The best order of 6 unequal ions in a quartic well

6 classical particles move on the x axis: 3 of kind A (charge q = 1, trap energy 0.25x⁴), 2 of kind B (charge q = 6, trap energy 1.5x⁴) and 1 of kind C (charge q = 9, trap energy 2.25x⁴). A pair at distance r adds qq′/r. Find the order in the ground state, and enclose its energy E₀.

Bounds, including the cost of other orders, are rounded outwards (lower ones down, upper ones up), and the closest rival's energy down and its slack up. Percentages come from the printed bounds.

In a fixed order each pair energy is convex in x′ − x, so it lies above its tangent at trial positions, a constant force qq′/r². The particles then decouple. With G the net force on one from the others, minimizing qx⁴/4 − Gx gives E ≥ E_trial − Σ [qx⁴/4 − Gx + ¾(G⁴/q)^(1/3)] for that whole order. Take ABBACA at −2.33, −1.57, −0.38, 0.44, 1.38, 2.3. For each later particle, a row gives the distance, the pair energy and the force on that particle.
A₁ | 0.76, 7.8947, 10.3878 | 1.95, 3.0769, 1.5779 | 2.77, 0.361, 0.1303 | 3.71, 2.4259, 0.6539 | 4.63, 0.216, 0.0466
B₂ | 1.19, 30.2521, 25.4219 | 2.01, 2.9851, 1.4851 | 2.95, 18.3051, 6.2051 | 3.87, 1.5504, 0.4006
B₃ | 0.82, 7.3171, 8.9233 | 1.76, 30.6818, 17.4329 | 2.68, 2.2388, 0.8354
A₄ | 0.94, 9.5745, 10.1856 | 1.86, 0.5376, 0.2891
C₅ | 0.92, 9.7826, 10.6333
particle | G | qx³ | slack
A₁ | −12.7965 | −12.6493 | 0.000663
B₂ | −23.1249 | −23.2194 | 0.000101
B₃ | −0.1918 | −0.3292 | 0.00405
A₄ | 0.064 | 0.0852 | 0.000410
C₅ | 23.8442 | 23.6526 | 0.000356
A₆ | 12.205 | 12.167 | 4.55×10⁻⁵
The rows' pair energies sum to 13.9745 + 53.0927 + 40.2377 + 10.1121 + 9.7826, and the trap adds 31.6787. The minimum for ABBACA is therefore in [158.8726, 158.8783].

trial for ABBACA | lower | upper | gap/E₀
equal spacing 0.9 from −2.25, matched to the equilibrium | 114 | 163 | 31%
equilibrium rounded to 0.1 | 157.6 | 159.1 | 0.94%
equilibrium rounded to 0.01 | 158.8726 | 158.8783 | 0.0036%
equilibrium rounded to 0.001 | 158.877352 | 158.877410 | 3.7×10⁻⁵%

The closest rival, ACAABB, taken at −2.309, −1.395, −0.51, −0.113, 0.647, 1.805, has the unbalanced forces −0.02, 0.015, −0.014, 0.011, 0.036, −0.06, so it can't go below its energy less its slack, 159.092 − 0.003 = 159.089. Certifying all 30 orders (up to reflection) at their equilibria, in interval arithmetic, took 0.05 s. The table has the lowest 14 and the highest two.
rank | order | spacings | E, at least
1 | ABBACA | 0.76, 1.19, 0.82, 0.94, 0.92 | 158.877397
2 | ACAABB | 0.91, 0.88, 0.40, 0.76, 1.16 | 159.092
3 | ACABAB | 0.92, 0.93, 0.81, 0.74, 0.72 | 159.341
4 | ABBAAC | 0.76, 1.17, 0.76, 0.39, 0.87 | 159.343
5 | ABABAC | 0.76, 0.73, 0.75, 0.79, 0.91 | 159.374
6 | ABABCA | 0.76, 0.74, 0.77, 1.44, 0.92 | 159.414
7 | BABAAC | 0.71, 0.73, 0.74, 0.39, 0.86 | 159.87
8 | AACABB | 0.39, 0.84, 0.96, 0.82, 1.18 | 159.87
9 | BBAAAC | 1.14, 0.72, 0.36, 0.36, 0.84 | 159.89
10 | AABBAC | 0.38, 0.69, 1.21, 0.80, 0.92 | 159.94
11 | AABBCA | 0.38, 0.69, 1.24, 1.46, 0.92 | 160.05
12 | ABAABC | 0.76, 0.69, 0.37, 0.74, 1.39 | 160.06
13 | AABABC | 0.38, 0.69, 0.75, 0.78, 1.41 | 160.20
14 | AACBBA | 0.39, 0.84, 1.49, 1.21, 0.77 | 160.24
29 | BAAACB | 0.68, 0.35, 0.36, 0.88, 1.34 | 162.73
30 | AAABCB | 0.36, 0.34, 0.67, 1.47, 1.37 | 163.50
The first equilibrium's energy is at most 158.877398. So 158.877397 ≤ E₀ ≤ 158.877398, and the ground state is ABBACA. Any inequivalent order costs at least 0.21 more, about 0.13% of E₀.